Eight impenetrable particles of unequal masses

Point particles of masses 6, 1, 1, 6, 1, 6, 1 and 6 keep that order in a hard box of length 1. H = −Σ(1/mᵢ)∂ᵢ², and ψ vanishes at every contact, so this is a billiard in an 8-simplex. Bound its ground energy E, in units of π².

Bounds are rounded outwards (lower ones down, upper ones up). Percentages come from the printed bounds.

Equal masses m are free fermions with E = 204/m, and adding mass lowers E, so 34 ≤ E ≤ 204.

Let s₀, …, s₈ be the gaps. Their product φ is positive, and its local energy Hφ/φ, whose minimum is a lower bound (Barta), is 1/(3s₀s₁) + 2/(s₁s₂) + 2/(s₂s₃) + 1/(3s₃s₄) + 2/(s₄s₅) + 1/(3s₅s₆) + 2/(s₆s₇) + 1/(3s₇s₈). Apply AM–GM with the weights (4, 6, 7, 2, 8, 1, 7, 3)/38. The resulting monomial is least at s = (4, 10, 13, 9, 10, 9, 8, 10, 3)/76, so π²E ≥ 8×38³/(3³·4⁴·6⁷·7¹⁴·8¹⁶·9¹⁸·10³⁰·12²·13¹³·18³·24⁴)^(1/38), or E ≥ 61.43.

Dropping the kinetic energy of every (k + 1)-th particle turns it into a wall that may stand anywhere. A block between walls costs e/length², and by Hölder the blocks together cost at least (Σ∛e)³. Unequal blocks are triangles and tetrahedra, certified by finite elements. Their e and all cube roots are rounded down.

k | frozen particles | blocks' masses and e | cost
1 | 1, 3, 5, 7 | (1) 1; (6) 1/6; (6) 1/6; (6) 1/6 | (1 + 0.550 + 0.550 + 0.550)³ ≥ 18.60
1 | 2, 4, 6, 8 | (6) 1/6; (1) 1; (1) 1; (1) 1 | (0.550 + 1 + 1 + 1)³ ≥ 44.73
2 | 1, 4, 7 | (1, 1) 5; (1, 6) 2.475; (6) 1/6 | (1.709 + 1.352 + 0.550)³ ≥ 47.08
2 | 2, 5, 8 | (6) 1/6; (1, 6) 2.475; (6, 1) 2.475 | (0.550 + 1.352 + 1.352)³ ≥ 34.45
2 | 3, 6 | (6, 1) 2.475; (6, 1) 2.475; (1, 6) 2.475 | (1.352 + 1.352 + 1.352)³ ≥ 66.72
3 | 1, 5 | (1, 1, 6) 8.718; (6, 1, 6) 4.941 | (2.058 + 1.703)³ ≥ 53.19
3 | 2, 6 | (6) 1/6; (1, 6, 1) 9.806; (1, 6) 2.475 | (0.550 + 2.140 + 1.352)³ ≥ 66.03
3 | 3, 7 | (6, 1) 2.475; (6, 1, 6) 4.941; (6) 1/6 | (1.352 + 1.703 + 0.550)³ ≥ 46.85
3 | 4, 8 | (6, 1, 1) 8.718; (1, 6, 1) 9.806 | (2.058 + 2.140)³ ≥ 73.98

Each particle moves in k of its k + 1 rows, so E ≥ 18.60 + 44.73 ≥ 63.33, E ≥ (47.08 + 34.45 + 66.72)/2 ≥ 74.12 and E ≥ (53.19 + 66.03 + 46.85 + 73.98)/3 ≥ 80.01. From above, try Πsᵃ, with a power a for each gap.

gap | adjacent Σ1/m | a | Σ(1/m)/(2a − 1) | mean s
s₀ | 1/6 | 1 | 1/6 | 3/34.5 = 0.087
s₁ | 1/6 + 1 = 7/6 | 3/2 | 7/12 | 4/34.5 = 0.116
s₂ | 1 + 1 = 2 | 7/4 | 4/5 | 4.5/34.5 = 0.130
s₃ | 1 + 1/6 = 7/6 | 3/2 | 7/12 | 4/34.5 = 0.116
s₄ | 1/6 + 1 = 7/6 | 3/2 | 7/12 | 4/34.5 = 0.116
s₅ | 1 + 1/6 = 7/6 | 3/2 | 7/12 | 4/34.5 = 0.116
s₆ | 1/6 + 1 = 7/6 | 3/2 | 7/12 | 4/34.5 = 0.116
s₇ | 1 + 1/6 = 7/6 | 3/2 | 7/12 | 4/34.5 = 0.116
s₈ | 1/6 | 1 | 1/6 | 3/34.5 = 0.087

With Σ(2a + 1) = 34.5 and the fourth column's sum, Dirichlet's integral gives π²E ≤ 33.5×32.5×(139/30)/4. A polynomial factor improves on it:

degree | terms | E ≤ | excess over 80.01 | time
0 | 1 | 127.8 | 60% | 4 ms
1 | 9 | 122.3 | 53% | 4 ms
2 | 45 | 113.1 | 41% | 8 ms
3 | 165 | 109.8 | 37% | 30 ms

So 80.01 ≤ E ≤ 109.8, where the lower bound is that of k = 3. The last trial state has the mean gaps (0.068, 0.121, 0.145, 0.121, 0.120, 0.119, 0.119, 0.119, 0.068).